Lower bounds from spin-reflection positivity for the undecapentaenyl radical in the Pariser–Parr–Pople model

The molecule is C₁₁H₁₃, with the SMILES [CH2]C=CC=CC=CC=CC=C. Its 11 carbons, numbered in that order, have one π orbital each, and the 10 bonds are 1–2–…–11. The Hamiltonian is H = −t Σ hᵢⱼ + U Σ nᵢ↑nᵢ↓ + Σ Vᵢⱼ(nᵢ − 1)(nⱼ − 1), where hᵢⱼ = Σσ (c†ᵢσ cⱼσ + h.c.) hops along a bond. Here t = 2.4 eV and U = 11.13 eV. The geometry is idealized as flat, with bonds of 1.4 Å and 120° angles; 1–2–3–4, 2–3–4–5, 3–4–5–6, 4–5–6–7, 5–6–7–8, 6–7–8–9, 7–8–9–10 and 8–9–10–11 are trans. The last sum has each pair of atoms once. At r Å apart, Vᵢⱼ is the Mataga–Nishimoto form U/(1 + Ur/14.4) rounded to 0.01 eV, which at the shortest distances gives 5.35 eV at 1.40 Å, 3.87 eV at 2.425 Å and 2.88 eV at 3.70 Å.

E(M) is the lowest energy of this finite lattice model with 11 π electrons and Sᶻ = M, that is, with total spin at least M. We certify these energies and the spin gap.

Bounds are rounded outwards (lower ones down, upper ones up), unless marked ≈. Differences and percentages come from the printed numbers, and errors marked < are rounded up.

Atoms 1, 3, 5, 7, 9 and 11 form one sublattice, against five in the other, and we start from half the difference, M = 1/2. Exchange particles and holes for the down spins, with a sign on one sublattice. A state becomes a 462×462 matrix W, indexed by the occupations a of six up electrons and b of six down holes. H acts as L(W) = TW + WT + D∘W, where T is the spinless hopping, ∘ multiplies entries, and D(a, b) = ½Σᵢⱼ Vᵢⱼ(aᵢ − bᵢ)(aⱼ − bⱼ) with Vᵢᵢ = 11.13 eV. Moving one electron from atom 1 to 2 costs D = 11.13 − 5.35 = 5.78 eV. The matrix V has no eigenvalue below 4.97 eV, so the cross term −a·Vb is minus a Gram matrix.

Replacing a Hermitian W by |W| can't raise that term and changes no other, so some lowest state has W₀ ⪰ 0 (Lieb). If W ≻ 0 and L(W) ⪰ eW, then E(1/2) tr(W₀W) = tr(W₀L(W)) ≥ e tr(W₀W). This matrix form of Barta's bound needs only 462×462 factorizations for 213,444 amplitudes. The Hückel levels are ±4.636, ±4.157, ±3.394, ±2.400, ±1.242 and 0 eV. W = 1 has L(W) = 2T, so the lowest six give e ≈ 2×(−15.829) = −31.658 eV. The best determinant found gives −16.55163 eV and a converged Lanczos vector −18.71010 eV. Errors below are measured from the latter, as shares of the correlation energy between the two, 2.15847 eV.

The matrix exp(−βT) is a projected spin-density-wave state, and multiplying its entries by exp(−gD), a Jastrow factor, keeps it positive (β and g are in 1/eV). With tr W² = 1 and δ = 10⁻⁷ added to the diagonal, the largest e and the Rayleigh quotient bracket E(1/2) (a dash is below −100):

β | g = 0 | g = 0.02 | g = 0.05 | g = 0.07 | g = 0.1
0.15 | [−22.7, −13.3] | [−23.4, −12.5] | [−24.3, −11.1] | [−24.9, −10.2] | [−25.7, −9.0]
0.3 | [−57, −16.9] | [−25.1, −16.8] | [−20.8, −16.3] | [−21.5, −15.6] | [−22.5, −14.4]
0.4 | [–, −17.1] | [−56, −17.5] | [−20.6, −17.5] | [−20.3, −17.2] | [−21.3, −16.3]
0.7 | [–, −16.1] | [–, −17.1] | [−40, −18.14] | [−25.1, −18.39] | [−21.2, −18.19]
1.5 | [–, −15.0] | [–, −16.2] | [−74, −17.5] | [−55, −18.08] | [−42, −18.27]
3 | [–, −14.7] | [–, −15.9] | [−100, −17.3] | [−74, −17.85] | [−53, −18.10]

The best lower bound here, at β = 0.4 and g = 0.07, errs by 74%, and the best upper bound, at β = 0.7 and g = 0.07, by 15%. Lanczos vectors grown from W = 1 needn't be positive, so δ is tuned for their lower bounds.

steps | least eigenvalue of W | δ | E(1/2) ≥ | error | E(1/2) ≤ | error
4 | −0.04 | 0.1 | −23.94 | 242% | −15.387 | 154%
8 | −0.01 | 0.1 | −21.51 | 130% | −18.327 | 18%
12 | −0.004 | 0.03 | −23.49 | 221% | −18.648 | 2.9%
16 | −0.0009 | 0.01 | −23.12 | 204% | −18.7019 | 0.38%
24 | −6×10⁻⁵ | 3×10⁻⁴ | −19.34 | 29% | −18.71007 | 0.0014%
32 | −9×10⁻⁶ | 10⁻⁴ | −19.11 | 19% | −18.71010 | <0.0005%

After 94 Lanczos steps, W's eigenvalues begin 0.817, 0.280, 0.238, 0.183 and 0.172, and six of the 462 are below 10⁻⁷. With δ = 10⁻⁹ it proves −18.71012 ≤ E(1/2) ≤ −18.71010 eV, in 2.8 s. Other sectors go the same way.

M | size of W | free electrons | E(M) ≥ | E(M) ≤ | E(M) − E(M − 1)
1/2 | 462 | −31.658 | −18.7102 | −18.7101 | –
3/2 | 330 | −29.174 | −17.1190 | −17.1189 | [1.5911, 1.5913]
5/2 | 165 | −24.374 | −14.0810 | −14.0809 | [3.0379, 3.0381]
7/2 | 55 | −17.586 | −9.9517 | −9.9516 | [4.1292, 4.1294]
9/2 | 11 | −9.272 | −5.1404 | −5.1403 | [4.8112, 4.8114]
11/2 | 1 | 0.000 | 0.0000 | 0.0000 | [5.1403, 5.1404]

So the ground state is a doublet, and the lowest state of higher spin is 1.5911 to 1.5913 eV above it, against 2.484 eV for free electrons.